Bosons in a Landau level at ν = 100 with V₀ and V₂ repulsion: bounds in the thermodynamic limit

Bosons are restricted to a Landau level of the infinite plane, at filling ν = 100. Pairs of relative angular momentum m have the energies V₀ = 1 and V₂ = 0.5, and the others none. The magnetic length is 1. Bound e, the least energy per particle of a translation-invariant state.

Bounds are rounded outwards (lower ones down, upper ones up). Gaps come from the printed numbers.

Uncorrelated bosons have e₀ = 2ν Σ V_m = 300. A condensate with one vortex per cell has e = ν Σ_G u(G) over the reciprocal lattice, with u = Σ V_m L_m(G²) exp(−G²/2) = (3/2 − G² + (1/4) G⁴) exp(−G²/2). Averaged over translations, these bound e from above. Each u is taken at the unrounded G, and r collects the further shells and the rounding.
Triangular, G ≈ 0, 2.69, 4.67, 5.39: 100·[1.5 + 6·0.197 + 6·0.00184 + 6·9.14×10⁻⁵ + r] ≤ 269.25, with r ≈ −0.0011.
Square, G ≈ 0, 2.51, 3.54, 5.01: 100·[1.5 + 4·0.220 + 4·0.0531 + 4·0.000468 + r] ≤ 259.36, with r ≈ −0.0007.
Rectangular of aspect 2.25 (the best of 32 further shapes), G ≈ 0, 1.67, 3.34, 3.76: 100·[1.5 + 2·0.163 + 2·0.0808 + 2·0.0318 + r] ≤ 210.05, with r ≈ 0.0493.

The pair projector on m has the Fourier transform 4π L_m(q²) exp(−q²/2), with Laguerre's L_m. A positive-definite interaction costs at least its Hartree energy less its self-energy, which for that projector is ν − (−1)^m per particle. Pairs with odd m don't occur, so their energies can be changed freely, and the others can be lowered. So use any pair energies w_m with w_m ≤ V_m for even m and P(x) = Σ w_m L_m(x) ≥ 0 for x = q² ≥ 0. Then e ≥ 99 Σ_even w_m + 101 Σ_odd w_m.
With w₀, …, w₃ = 1, 0.36, 0.5, 0, Σ w_m L_m(x) = 1.86 − 1.36 x + 0.5 x²/2!. An exact root count shows P ≥ 0, with a local minimum of 0.010 at q ≈ 1.65. So e ≥ 99·1.5 + 101·0.36 ≥ 184.86.
With w₀, …, w₅ = 1, 0.388, 0.5, 0.161, 0, −0.018, Σ w_m L_m(x) = 2.031 − 1.781 x + 0.803 x²/2! + 0.019 x³/3! − 0.09 x⁴/4! + 0.018 x⁵/5!. An exact root count shows P ≥ 0, with local minima of 0.00027 at q ≈ 1.54 and 0.38 at q ≈ 3.90. So e ≥ 99·1.5 + 101·0.531 ≥ 202.13.

The table gives the best such bound, with w_m to six places, as more m are used, so its rows are separate certificates that can beat the more coarsely rounded working above. It also describes the dual optimum (uncertified): the rings where P = 0, which carry all its structure factor, and its pairs per particle in each channel, which would be 200 without correlations.
m ≤ | e ≥ | gap | first rings, q | pairs, m = 0, 2, … | time
1 | 99.00 | 123% | – | 99.0 | 0.1 s
3 | 185.46 | 27% | 1.65 | 157, 56.4 | 0.2 s
5 | 202.29 | 8.6% | 1.54, 3.92 | 169, 66.1, 357 | 0.2 s
7 | 202.29 | 8.6% | 1.54, 3.92 | 169, 65.8, 357, 109 | 0.2 s
9 | 203.21 | 7.6% | 1.54, 3.81 | 169, 67.6, 343, 226 | 0.2 s
13 | 203.71 | 7.0% | 1.53, 3.73, 4.70 | 170, 67.4, 336, 250 | 0.2 s
21 | 203.80 | 6.9% | 1.53, 3.72, 4.56 | 170, 67.7, 335, 252 | 0.5 s
33 | 203.83 | 6.9% | 1.53, 3.71, 4.49 | 171, 66.7, 333, 255 | 0.5 s
So 203.83 ≤ e ≤ 210.05, with the lower bound from the row m ≤ 33, whose own certificate isn't printed. Gaps are shares of e₀ − 210.05 = 89.95, and include the trial state's error.

Other fillings, with m ≤ 21:
ν | e ≥ | e ≤ | best state tried
2/3 | 0.49 | 1.41 | rectangular of aspect 2.25
3/2 | 2.14 | 3.16 | rectangular of aspect 2.25
3 | 5.20 | 6.31 | rectangular of aspect 2.25
6 | 11.34 | 12.61 | rectangular of aspect 2.25
20 | 40.00 | 42.01 | rectangular of aspect 2.25